Energy bounds for the spin-½ Heisenberg chain with bronze-mean bonds

An infinite chain has spins Sₙ of length ½ (ħ = 1). A bond of type A adds 0.75 Sₙ·Sₙ₊₁ to H, and one of type B adds Sₙ·Sₙ₊₁. The letters are those of the infinite word that A → AAAB, B → A generates. Bound the ground-state energy per site, e.

Bounds are rounded outwards (lower ones down, upper ones up). Gaps come from the printed bounds.

The word begins AAABAAABAAABAAAABAAABAAA. The letter counts transform by [[3, 1], [1, 0]], with leading eigenvalue (3 + √13)/2, so A and B have frequencies (1 + √13)/6 and (5 − √13)/6. Counting longer words in the substituted ones gives theirs likewise. Share each term equally among the windows of three spins that hold it. H is the sum of the windows' operators, so e is at least the mean of their lowest levels.

bonds | frequency | operator | lowest level
AA | (−2 + √13)/3 | 0.375 S₁·S₂ + 0.375 S₂·S₃ | −0.375
AB | (5 − √13)/6 | 0.375 S₁·S₂ + 0.5 S₂·S₃ | −(7 + 2√13)/32 ≈ −0.4441
BA | (5 − √13)/6 | 0.5 S₁·S₂ + 0.375 S₂·S₃ | −(7 + 2√13)/32 ≈ −0.4441

So e ≥ −0.4072.

On five spins equal shares give −0.3925. Shares may depend on the word, if they still add up along the chain. These optimized and rounded ones do better:

bonds | frequency | operator | lowest level
AAAA | (−7 + 2√13)/3 | 0.1 S₁·S₂ + 0.3 S₂·S₃ + 0.25 S₃·S₄ + 0.1 S₄·S₅ | −0.3535
AAAB | (5 − √13)/6 | 0.1 S₁·S₂ + 0.25 S₂·S₃ + 0.2 S₃·S₄ + 0.1 S₄·S₅ | −0.3061
AABA | (5 − √13)/6 | 0.15 S₁·S₂ + 0.25 S₂·S₃ + 0.4 S₃·S₄ + 0.2 S₄·S₅ | −0.4735
ABAA | (5 − √13)/6 | 0.2 S₁·S₂ + 0.4 S₂·S₃ + 0.25 S₃·S₄ + 0.15 S₄·S₅ | −0.4735
BAAA | (5 − √13)/6 | 0.1 S₁·S₂ + 0.2 S₂·S₃ + 0.2 S₃·S₄ + 0.1 S₄·S₅ | −(2 + √13)/20 ≈ −0.2803

So e ≥ −0.3813.

From above, cut the chain into blocks in symmetrized ground states, so that cut bonds average to zero. For example, open blocks have ground energies −0.563 for A, −0.750 for B, −1.212 for AAA, −1.385 for AAB and −1.286 for ABA. Optimized cuts give e ≤ −0.305 for blocks of up to 2 spins, −0.332 for 4, −0.340 for 6, −0.346 for 8, −0.349 for 10, −0.351 for 12 and −0.352 for 14. With up to six, the main blocks are AABAA (28% of the spins), BAAAB (28%) and BAAA (18%). After 6 substitutions A and B become blocks of 1549 and 469 spins that tile the chain with the frequencies of A and B. On them, matrix-product states of bond dimension 16 have energies of at most −560.46 and −169.44, so the mean energy over the mean length gives e ≤ −0.3617.

In the optimized lower bounds below, each window may pass to the next any operator on their common spins, which can beat the shares printed above. A gap is the distance to −0.3617, as a fraction of |e| ≈ 0.3617.

spins | words | equal shares | gap | optimized | gap | time
3 | 3 | −0.4072 | 13% | −0.4072 | 13% | 0.06 s
4 | 4 | −0.437 | 21% | −0.406 | 12% | 0.1 s
5 | 5 | −0.3925 | 8.5% | −0.381 | 5.3% | 0.2 s
6 | 6 | −0.405 | 12% | −0.380 | 5.1% | 0.4 s
7 | 7 | −0.386 | 6.7% | −0.372 | 2.8% | 0.9 s
8 | 8 | −0.392 | 8.4% | −0.3716 | 2.7% | 3 s

Hence −0.3716 ≤ e ≤ −0.3617. The lower bound comes from the optimized windows of eight spins in this table, by a separate certificate that is not printed.